Lower bounds from smaller clusters, for charges (+4, −1, −1, −1, −1) of masses (5, 1, 1, 1, 1) in a plane

Five point charges move in a continuous plane, with H = Σ pᵢ²/2mᵢ + Σᵢ<ⱼ qᵢqⱼ/rᵢⱼ and ħ = 1. Particles 1 to 5 have charges +4, −1, −1, −1, −1 and masses 5, 1, 1, 1, 1. E is the bottom of the spectrum, at zero total momentum. No exclusion principle is imposed, as if identical particles were bosons or all had different internal states. Labels such as 12 name groups of particles. Bound E by splitting H.

Bounds are rounded outwards (lower ones down, upper ones up). Gaps, and percentages of them, come from the printed numbers.

If H is split into pieces, E is at least the sum of their ground energies. An attraction −g/r with kinetic energy νk²/2, where the momentum k is conjugate to the separation, has the ground energy −2g²/ν. An isolated pair has ν = 1/mᵢ + 1/mⱼ:
attracting pairs | g | ν | energy alone
12, 13, 14, 15 | 4 | 1.2 | −80/3

Drop the repulsions (23, 24, 25, 34, 35, 45) and divide each particle's kinetic energy equally among its attractions. Rounded down, the pairs get ν₁₂ = ν₁₃ = ν₁₄ = ν₁₅ = 1.05, so E ≥ −2[4 × 16/1.05] ≥ −121.91. Tuning the shares was found to gain under 1%.

At zero total momentum p₁ can be eliminated, and any combination Σcₙpₙ with cⱼ − cᵢ = 1 (and c₁ = 0) is conjugate to the separation of i and j. A semidefinite program picks
k₁₂ = p₂ + 0.079p₃ + 0.079p₄ + 0.079p₅, ν₁₂ = 1.176
k₁₃ = 0.079p₂ + p₃ + 0.079p₄ + 0.079p₅, ν₁₃ = 1.176
k₁₄ = 0.079p₂ + 0.079p₃ + p₄ + 0.079p₅, ν₁₄ = 1.176
k₁₅ = 0.079p₂ + 0.079p₃ + 0.079p₄ + p₅, ν₁₅ = 1.176
To three decimals, Σνk² is 1.198p₂² + 1.198p₃² + 1.198p₄² + 1.198p₅² + 0.401p₂·p₃ + 0.401p₂·p₄ + 0.401p₂·p₅ + 0.401p₃·p₄ + 0.401p₃·p₅ + 0.401p₄·p₅, and twice the kinetic energy is 1.2p₂² + 1.2p₃² + 1.2p₄² + 1.2p₅² + 0.4p₂·p₃ + 0.4p₂·p₄ + 0.4p₂·p₅ + 0.4p₃·p₄ + 0.4p₃·p₅ + 0.4p₄·p₅. Unrounded, the latter minus the former is positive semidefinite. So E ≥ −2[4 × 16/1.176] ≥ −108.85.

A triple can also keep part of a repulsion. Each takes a positive part of the kinetic form, which fixes its three ν (rounded here, with their shares of the isolated values; the rest of each is spent in triples that lack that pair). Its energy is at least inf (hφ)/φ for its Hamiltonian h and any φ > 0 (Barta). Here log φ is a polynomial of 255 terms in compactified distances, and Bernstein expansions verify the infimum. With optimized shares:
123 (and likewise 124, 125, 134, 135, 145): potential −(4/3)/r₁₂ − (4/3)/r₁₃ + 1/r₂₃, with ν₁₂ = 0.3991 (33%), ν₁₃ = 0.3991 (33%), ν₂₃ = 0.5251 (26%). Its pair 12 alone would have −8.909, and the triple is above −11.474.
So E ≥ −6 × 11.474 ≥ −68.85.

From above, 300 correlated Gaussians give E ≤ −66.62, in ball arithmetic. Relative to that energy:
pieces | E ≥ | gap | seconds
pairs, equal shares | −121.91 | 83% | –
pairs, mixed momenta | −108.85 | 63% | 0.02
triples | −68.85 | 3.3% | 34
Thus −68.85 ≤ E ≤ −66.62, from the row for triples. Triples close 95% of the gap that pairs leave.

The rest is uncertified. The triples' own trial energies add up to −68.29, so up to about 25% of their gap comes from bounding them, and the rest from the splitting. With the repulsions dropped, the best triples would give about −108. In the Gaussian state the repulsion is 33.5 (23, 24, 25, 34, 35, 45), or 79% of the pairs' gap of 42.23.

The relaxations' optimal ⟨1/r⟩, beside the Gaussian state's:
pairs | coupling | pairs' optimum | triples' optimum | Gaussians
12, 13, 14, 15 | −4 | 13.6 | 10 | 10.4
23, 24, 25, 34, 35, 45 | +1 | dropped | 5.0 | 5.59